Weighted cluster bounds for the Hubbard model on the square lattice at n = 4/5

Spin-½ electrons move on an infinite two-dimensional lattice. The bond vectors, in the lattice basis, are (1,0), (0,1). Each site has four bonds.

  H = −Σ_bonds t T_ij + Σ_sites U d_i,

with T_ij = Σ_σ (c†_iσ c_jσ + h.c.), n_i = n_i↑ + n_i↓ and d_i = n_i↑ n_i↓. Here t = 1 and U = 4. There are n = 4/5 electrons per site, and e is the ground-state energy per site. How well do clusters of 2 to 8 sites, and stars, bound e from below?

Bounds are rounded outwards (lower ones down, upper ones up), and levels are rounded down unless marked “about”. Unless stated otherwise, gaps and percentages come from the printed numbers.

Single bonds. Sharing each site's terms equally among its bonds writes H as a sum of two-site operators h.
  2 per cell: h = −T_12 + (d_1 + d_2). Its covalent and even ionic singlets form [[0, −2], [−2, 1]]. With N = 0 to 4 electrons the lowest levels are 0, −1, 0.5 − 0.5√17 ≥ −1.5616, 0 and 2.
A bond holds N = 8/5 on average, and the cheapest mixture has N = 1 and 2, with weights 2/5 and 3/5, so e ≥ 2 × [2/5 × (−1) + 3/5 × (−1.5616)] ≥ −2.6740.

Stars. Give each site its own terms, with μ = 1, and half of each of its bonds. Its neighbours then enter through a single orbital 2, with hopping ½√(Σt²).
  Σt² = 4 × 1², so h = −T_12 + 4 d_1 − n_1, with lowest levels 0, −0.5 − 0.5√5 ≥ −1.6181, −2.3235, 0.5 − 0.5√13 ≥ −1.3028 and 2 for N = 0 to 4.
So e ≥ −2.3235 + 1 × 0.8 = −1.5235.

Upper bounds come from trial states. Uncorrelated sites, filled at random so as to minimize just the on-site terms, have energy 0. A Hartree–Fock state in a doubled cell (local spins up to 0.14, hardly any net spin) gives e ≤ −0.9480. Separate strips holding 7/8 of the bonds, in matrix-product states of bond dimension 120, give e ≤ −0.9729. A gap is the distance from a lower bound to −0.9729, relative to the energy 0.9729 gained over the uncorrelated sites.

Anderson's clusters. Averaging a ground state over the lattice's symmetries keeps its energy and gives equivalent terms equal means. So if a cluster operator h has the same total coefficient, for each type of term, as one cell of H − μ Σ n_i, then e − 0.8μ = ⟨h⟩, which is at least the lowest level λ of h over all sectors of particle number and Sᶻ. Each bound has its own best μ, and a cluster's means refer to a mixture of the lowest states of h with the right density. The table gives the lower bound on e when each total is shared equally, and when the shares are optimized. Sites are named by position, so 10 is the site at (1,0).
row | sites | shape | bonds | largest sector | equal weights | optimized | gap | seconds
(a) | 00 01 10 | path | 2 | 9 | −2.2948 | −2.2455 | 131% | <0.1
(b) | 00 01 10 11 | 4-ring | 4 | 36 | −1.5740 | −1.5740 | 62% | <0.1
(c) | 00 01 02 11 | star | 3 | 36 | −1.8745 | −1.7857 | 84% | <0.1
(d) | 00 01 02 10 11 | 4-ring, one dangling site | 5 | 100 | −1.6897 | −1.5515 | 59% | 0.1
(e) | 01 10 11 12 21 | star | 4 | 100 | −1.6641 | −1.5163 | 56% | <0.1
(f) | 00 01 02 10 11 12 | two 4-rings | 7 | 400 | −1.5483 | −1.4815 | 52% | 0.2
(g) | 01 02 10 11 12 21 | 4-ring, two dangling sites | 6 | 400 | −1.6166 | −1.4821 | 52% | 0.3
(h) | 00 01 02 10 11 12 21 | two 4-rings, one dangling site | 8 | 1225 | −1.5735 | −1.4393 | 48% | 1
(i) | 00 01 02 10 11 12 20 21 | three 4-rings | 10 | 4900 | −1.5025 | −1.3935 | 43% | 8
(j) | 01 02 10 11 12 13 21 22 | two 4-rings, two dangling sites | 9 | 4900 | −1.5805 | −1.4103 | 45% | 3
With equal weights (d), (e), (g), (h) and (j) each lose to some smaller cluster. Optimized, (f) with 6 sites beats every equal-weight row. At equal size, optimized (e) beats (d) despite having fewer bonds.

Number the sites as listed, from 1. Row (a) has bonds 12 13. Its optimized weights, at μ = 0.69, round to
  h = −2(T_12 + T_13)/2 + 2.36 d_1 + 1.64(d_2 + d_3)/2 − 0.22 n_1 − 0.47(n_2 + n_3)/2.
With 0, 1, 2, … electrons the lowest levels are about 0.00, −1.64, −2.798, −2.797, −2.37, −0.36, 2.62. The proved minimum gives e ≥ −2.7976 + 0.69 × 0.8 = −2.2456. A separate certificate, not shown, has less rounded coefficients, and its own minimum over all particle numbers gives −2.2455.

Row (f) has bonds 12 14 23 25 36 45 56. Its optimized weights, at μ = 0.5, round to
  h = −1.22(T_12 + T_23 + T_45 + T_56)/4 − 0.32(T_14 + T_36)/2 − 0.46 T_25 + 1.7(d_1 + d_3 + d_4 + d_6)/4 + 2.3(d_2 + d_5)/2 − 0.04(n_1 + n_3 + n_4 + n_6)/4 − 0.46(n_2 + n_5)/2.
The levels are about 0.00, −0.93, −1.65, −1.79, −1.885, −1.881, −1.845, −1.44, −0.99, −0.44, 0.14, 1.43, 3.00. The proved minimum gives e ≥ −1.8847 + 0.5 × 0.8 = −1.4847. A separate certificate with less rounded coefficients gives −1.4815.

Row (g) has bonds 12 14 25 34 45 46. Its optimized weights, at μ = 0.85, round to
  h = −0.33(T_12 + T_25)/2 − (T_14 + T_45)/2 − 0.67(T_34 + T_46)/2 + 1.06(d_1 + d_5)/2 + 0.34 d_2 + 0.39(d_3 + d_6)/2 + 2.21 d_4 − 0.27(n_1 + n_5)/2 − 0.05 n_2 − 0.11(n_3 + n_6)/2 − 0.42 n_4.
The levels are about 0.00, −1.15, −1.90, −2.05, −2.162, −2.162, −2.163, −2.05, −1.80, −1.48, −1.10, 0.12, 2.30. The proved minimum gives e ≥ −2.1627 + 0.85 × 0.8 = −1.4827. A separate certificate with less rounded coefficients gives −1.4821.

Row (j) has bonds 12 14 25 34 45 47 56 58 78. In its certificate, at μ = 0.57, h is the sum over rows of the coefficient times the average of the operators.
operators | equal share | mean at equal shares (uncertified) | optimized coefficient, rounded
T_ij, total −2:
  T_12, T_78 | 2/9 | 1.22 | −0.19
  T_14, T_25, T_47, T_58 | 4/9 | 0.89 | −1.04
  T_34, T_56 | 2/9 | 1.21 | −0.3
  T_45 | 1/9 | 0.37 | −0.47
d_i, total 4:
  d_1, d_2, d_7, d_8 | 1/2 | 0.10 | 1.16
  d_3, d_6 | 1/4 | 0.05 | 0.22
  d_4, d_5 | 1/4 | 0.13 | 2.62
n_i, total −0.57:
  n_1, n_2, n_7, n_8 | 1/2 | 0.82 | −0.06
  n_3, n_6 | 1/4 | 0.72 | −0.06
  n_4, n_5 | 1/4 | 0.85 | −0.45
The levels are about 0.00, −0.89, −1.53, −1.67, −1.78, −1.852, −1.867, −1.866, −1.833, −1.73, −1.62, −1.35, −1.02, −0.60, −0.12, 1.19, 2.86. The proved minimum gives e ≥ −1.8672 + 0.57 × 0.8 = −1.4112. A separate certificate with less rounded coefficients gives −1.4103. Equal weights let ⟨T_12⟩ exceed ⟨T_45⟩ by 0.85, and the optimum brings both to about 0.89.

Reweighting (j) gains 0.1702, or 28% of its gap at equal weights. By the unrounded bounds of separate runs, reweighting only T_ij gives 56% of that gain, only d_i gives 12% and only n_i gives 3%. Reweighting all but T_ij gives 14%, all but d_i gives 60% and all but n_i gives 92%.

The gap 0.4374 of (j) splits among the terms of H by the difference of their uncertified means:
term | coefficient per site | mean in the bound | in the best trial state | part of the gap
T_ij | −2 | 0.8857 | 0.6332 | 0.505
d_i | 4 | 0.0903 | 0.0734 | −0.068

Result: −1.3935 ≤ e ≤ −0.9729, a gap of 43%. The lower bound comes from row (i), by a separate certificate that is not shown. The best mean-field energy found, −0.9480, is too high by 0.0249 to 0.4455.